11 repelling beads joined by 14 springs into two beads bridged by strands of 1, 3, 3, 3 and 4 springs

Classical beads a to k move in a plane. Each of the springs ab, ad, bc, bf, bh, bk, cd, ce, cg, ci, ef, gh, ij, jk has the energy r²/2, and each of the 55 pairs of beads adds −ln r, r being their distance. Springs can cross. Enclose the lowest energy E₀.

Bounds are rounded outwards (lower ones down, upper ones up), the best c down, and energies in other dimensions up. Unless stated otherwise, gaps come from the printed bounds.

For any w > 0, −ln r ≥ m(w) − wr²/2 with m = (1 + ln w)/2, and equality at w = 1/r². Giving each pair a weight w leaves Σ m(w) plus a quadratic form in the positions, with the matrix Ω = L − L(w), where L is the springs' graph Laplacian and L(w) that of the weights. So Ω ⪰ 0 proves E₀ ≥ Σ m(w).

Equal weights. The degrees are 2, 5, 5, 2, 2, 2, 2, 2, 2, 2, 2, and det(λ − L) = λ(λ − 1)²(λ − 3)²(λ³ − 9λ² + 22λ − 11)(λ³ − 11λ² + 32λ − 27). Its lowest nonzero root, 0.6699, must cover the eigenvalue 11w of L(w), so w = 0.0609 and E₀ ≥ −49.46.

Paths. There are 14, 23, 18 pairs at graph distances D = 1, 2, 3. Try w = c/D². By Cauchy–Schwarz a pair's r² is at most D times the sum of r² along a shortest path, so it loads each spring there by c/D, shared equally among such paths. The loads, divided by c, are
bk ci: 1 + 5/2 + 6/3 = 5.5
bc: 1 + 5/2 + 5/3 = 5.1667
ab bf bh cd ce cg: 1 + 4/2 + 4/3 = 4.3333
ij jk: 1 + 2/2 + 3/3 = 3
ad ef gh: 1 + 1/2 + (7/3)/3 = 2.2778
Loads up to 1 keep Ω ⪰ 0, so c ≈ 0.1818. The unrounded c gives m ≈ −0.3524, −1.0455, −1.4510 and E₀ ≥ −55.10. Testing Ω directly allows c = 0.2838, for −42.86.

Free weights. E is convex in the Gram matrix of the beads, so its minimum in 10 dimensions is easy to find, and its unrounded distances give the best w, here rounded down.
pairs | D | r | w | m | r in 2D
ab bf bh cd ce cg | 1 | 2.159 | 0.214 | −0.2709 | 2.06–2.41
ad ef gh | 1 | 1.338 | 0.558 | 0.2083 | 1.06–1.08
bc | 1 | 1.553 | 0.414 | 0.0591 | 1.12
bk ci | 1 | 2.624 | 0.145 | −0.4655 | 2.61–2.88
ij jk | 1 | 1.657 | 0.364 | −0.0053 | 1.47–1.67
ac bd be bg cf ch | 2 | 2.596 | 0.148 | −0.4553 | 1.56–3.10
af ah de dg eg fh | 2 | 3.392 | 0.0868 | −0.7221 | 2.72–4.42
ak di ei fk gi hk | 2 | 4.038 | 0.0613 | −0.8960 | 3.31–5.01
bi ck | 2 | 3.214 | 0.0967 | −0.6681 | 2.59–3.47
bj cj | 2 | 3.911 | 0.0653 | −0.8644 | 3.74–4.34
ik | 2 | 2.220 | 0.202 | −0.2997 | 1.76
ae ag df dh eh fg | 3 | 3.647 | 0.0751 | −0.7945 | 1.92–5.06
ai dk ek fi gk hi | 3 | 4.390 | 0.0518 | −0.9802 | 2.46–5.55
aj dj ej fj gj hj | 3 | 5.167 | 0.0374 | −1.1430 | 4.13–6.50
Ω has the diagonal 0.606, 3.193, 3.193, 0.606, 0.606, 0.606, 0.606, 0.606, 0.853, 0.917, 0.853, and exact elimination finds only the positive pivots 0.606, 2.17, 3.09, 0.01, 0.381, 0.006, 0.329, 0.005, 0.008, 0.008. So E₀ ≥ −35.20. Weights of 14 digits (<0.01 s) give −35.15, and with the best of 150 descents in 2D,
−35.15 ≤ E₀ ≤ −32.81.

Relative to the spring energy, which the virial theorem fixes at 27.5, the gap is 61% with equal weights, 81% with paths, 37% with the best c and 8.5% with free weights. The relaxed optimum spans 4 dimensions (numerically), with Σx² = 31.9, 11.5, 11.5, 6.36 along its principal axes. The trial has Σx² = 41.3, 22.2. Of the gap, from unrounded values, 7.0% is the quadratic form Ω, and the tangents lose 93.0%, led by the rows of ae (19.8%), ac (18.4%) and ai (14.4%). The best energies found in 1D (−23.95) and in 3D (−34.48) obey the same bound.